Width of the third band of the optical lattice 0.6 cos 2x

An atom on the infinite line has H = −d²/dx² + V with V = 0.6 cos 2x, of period π, in recoil units. Bound the width of band 3, counting the lowest as 1.

Bounds are rounded outwards (lower ones down, upper ones up). Percentages, and bounds on the width for this V, come from the printed numbers.

V is even, so by Floquet theory gap n lies between the levels aₙ and bₙ that grow out of cos nx and sin nx. Band 3 runs from max(a₂, b₂) to min(a₃, b₃), and bounding all four as below shows that these are a₂ and b₃. Adding the amplitudes gives V ≥ v = −0.6.

a₂ is the second level among 1, cos 2x, cos 4x, …, where
V × 1 = 0.6 cos 2x
V cos 2x = 0.3 + 0.3 cos 4x
V cos 4x = 0.3 cos 2x + 0.3 cos 6x
Twice the mean of f(H − E)g, for f and g up to cos 4x, is the matrix

  [−2E, 0.6, 0]
  [0.6, 4 − E, 0.3]
  [0, 0.3, 16 − E]

At E = 4.038 its pivots in Gaussian elimination (exact in sign) are −8.08, 0.00658 and −1.72. As two are negative, min–max gives a₂ < 4.038. On the omitted waves H − E ≥ q² + v − E, where q ≥ 6 is the wave number. So the Schur complement is at least the matrix minus Σ uuᵀ/(q² + v − E), with u each wave's column of couplings. For the lower bound take E = 4.037:

omitted | u | denominator
cos 6x | (0, 0, 0.3) | 36 − 0.6 − 4.037 = 31.363

The entries that change are
(3, 3): 11.963 − 0.09/31.363 ≈ 11.9601

The pivots become −8.07, 0.00759 and 0.0986. As only one is negative, a₂ ≥ 4.037.

b₃ is the second level among sin x, sin 3x, sin 5x, …, where
V sin x = −0.3 sin x + 0.3 sin 3x
V sin 3x = 0.3 sin x + 0.3 sin 5x
V sin 5x = 0.3 sin 3x + 0.3 sin 7x
Up to sin 5x the matrix is

  [0.7 − E, 0.3, 0]
  [0.3, 9 − E, 0.3]
  [0, 0.3, 25 − E]

At E = 9.006 its pivots are −8.31, 0.00484 and −2.62. As two are negative, b₃ < 9.006. For the lower bound take E = 9.005:

omitted | u | denominator
sin 7x | (0, 0, 0.3) | 49 − 0.6 − 9.005 = 39.395

The entries that change are
(3, 3): 15.995 − 0.09/39.395 ≈ 15.9927

The pivots become −8.31, 0.00584 and 0.573. As only one is negative, b₃ ≥ 9.005.

So 4.967 ≤ b₃ − a₂ ≤ 4.969. With other numbers of waves in each sector:

waves | a₂ | b₃ | uncertainty/width | time
2 | [4.0366, 4.0446] | [9.0049, 9.0109] | 0.28% | 2 ms
3 | [4.0370618, 4.0370637] | [9.00520893, 9.00520974] | 5.5×10⁻⁵% | 2 ms
4 | [4.03706187, 4.03706188] | [9.00520894, 9.00520895] | 4.0×10⁻⁷% | 2 ms

The width therefore lies in [4.96814706, 4.96814708], about 99% of the free value 9 − 4.

A band's Wannier function is centred on x = 0 if its two edges have the same parity, and on π/2 otherwise (Kohn, Zak). Certified with up to 24 waves, and rounded outwards:

band | bottom | top | centre
1 | a₀ ≥ −0.04457 | b₁ ≤ 0.68917 | π/2
2 | a₁ ≥ 1.28832 | b₂ ≤ 3.99251 | π/2
3 | a₂ ≥ 4.03706 | b₃ ≤ 9.00521 | π/2

Changing one amplitude:

amplitude of cos 2x | width of band 3
0.15 | [4.99, 5.00]
0.3 | [4.99, 5.00]
0.6 | [4.96, 4.97]
1.2 | [4.87, 4.88]